Random springs in a harmonic two-leg ladder: the zero-point energy

Atoms of mass 1 on the infinite two-leg ladder have one displacement x each. A site has 2 leg bonds and 1 rung bond. A bond costs ½K(x_i − x_j)², with K = 1 (leg) and 2 (rung). Independently, with probability 1/5, each rung bond has its stiffness multiplied by 9.
Bound the quantum ground-state energy per atom, e, with ħ = 1.

Bounds and ranges, including those in percent, are rounded outwards (lower ends down, upper ends up). Gaps and other percentages come from the printed bounds.

Let ξ = 1 or 9 be the factor on a rung bond's stiffness, so that ξ_k = ⟨ξᵏ⟩ = 2.6, 17, 146.6, 1313. With D the force-constant matrix in mass-weighted coordinates, e = ½ tr √D per atom. This is 0.926281 to 0.926330 if every ξ = 1, and 1.859090 to 1.859176 if every ξ = 9. It is jointly concave in the ξ's and, as a trace norm, jointly convex in their square roots. By Jensen's inequality, the uniform crystal with ξ = 2.6 gives e ≤ 1.19724, and that with ξ = 1.96 = ⟨√ξ⟩² gives e ≥ 1.10044. Raising one ξ lowers D^(−1/2), and with it the slope of e in any other, so e is also concave in the probability. Two pure domains thus give e ≥ 4/5 × 0.926281 + 1/5 × 1.859090 ≥ 1.11284.

At most μ₀ = 1 mode per atom can have ω > 0. The moments μ_k = tr Dᵏ per atom are sums over closed walks on the springs. Staying on one has the weight K(1/m_i + 1/m_j), and stepping to another at the same atom ±K/m. Using one rung bond j times brings a factor ξ_j:
μ₁ = 2 + 2ξ₁ = 7.2
μ₂ = 6 + 8ξ₁ + 8ξ₂ = 162.8
μ₃ = 20 + 36ξ₁ + 48ξ₂ + 32ξ₃ = 5620.8
μ₄ = 70 + 160ξ₁ + 256ξ₂ + 32ξ₁² + 256ξ₃ + 128ξ₄ = 210647.92

Now 2e sums ω over the modes, and μ_k sums ω²ᵏ. By Hölder's inequality, e ≤ ½√(μ₀μ₁) ≤ 1.3417 and e ≥ ½√(μ₁³/μ₂) ≥ 0.7570. Polynomials that are nonnegative for ω ≥ 0 and have no odd power beyond ω, summed over the modes, do better:
(ω − 2)²(ω − 6)²(ω² + 16ω + 76) = ω⁶ − 92ω⁴ + 3760ω² − 12288ω + 10944 ≥ 0, so 24576e ≤ 10944μ₀ + 3760μ₁ − 92μ₂ + μ₃, or e ≤ 1.1662.
ω(ω − 2)²(ω − 6)²(19ω³ + 304ω² + 1636ω + 3072) = 19ω⁸ − 1556ω⁶ + 39184ω⁴ − 354240ω² + 442368ω ≥ 0, so 884736e ≥ 354240μ₁ − 39184μ₂ + 1556μ₃ − 19μ₄, or e ≥ 1.0342.

Such polynomials with n double roots need the moments up to μ_2n, and the best roots are Gauss nodes. The moments are exact, from an expansion in the fluctuations of ξ with the listed number of terms.
n | μ_2n/μ_(2n−1) | terms | e ≥ | e ≤ | gap/upper bound | seconds from n − 1 to n
2 | 37.5 | 18 | 1.056 | 1.165 | 9.4% | 0.003
3 | 38.1 | 42 | 1.079 | 1.132 | 4.7% | 0.003
4 | 38.1 | 86 | 1.094 | 1.128 | 3.0% | 0.003
5 | 38.1 | 166 | 1.1014 | 1.1200 | 1.7% | 0.004
6 | 38.2 | 308 | 1.1040 | 1.1191 | 1.3% | 0.005
8 | 38.2 | 978 | 1.1078 | 1.1161 | 0.74% | 0.008
10 | 38.2 | 2912 | 1.1098 | 1.1151 | 0.48% | 0.02
12 | 38.3 | 8332 | 1.1111 | 1.1145 | 0.31% | 0.05
14 | 38.3 | 23216 | 1.11169 | 1.11422 | 0.23% | 0.2
16 | 38.4 | 63522 | 1.11205 | 1.11402 | 0.18% | 0.4
The moments haven't caught up with the lower bound from uniform crystals, and 1.11284 ≤ e ≤ 1.11402.

The random mixture lies at most 0.11% above two pure domains. At other probabilities, with n = 15 or the domains for the lower bound:
probability | μ₁ | μ₂ | e ≥ | e ≤ | excess over domains
0.1 | 5.6 | 92.4 | 1.01956 (domains) | 1.02058 | at most 0.10%
0.25 | 8 | 198 | 1.15948 (domains) | 1.16087 | at most 0.12%
0.5 | 12 | 374 | 1.39268 (domains) | 1.39426 | at most 0.12%
0.75 | 16 | 550 | 1.62588 (domains) | 1.62726 | at most 0.085%
0.9 | 18.4 | 655.6 | 1.76580 (domains) | 1.76687 | at most 0.061%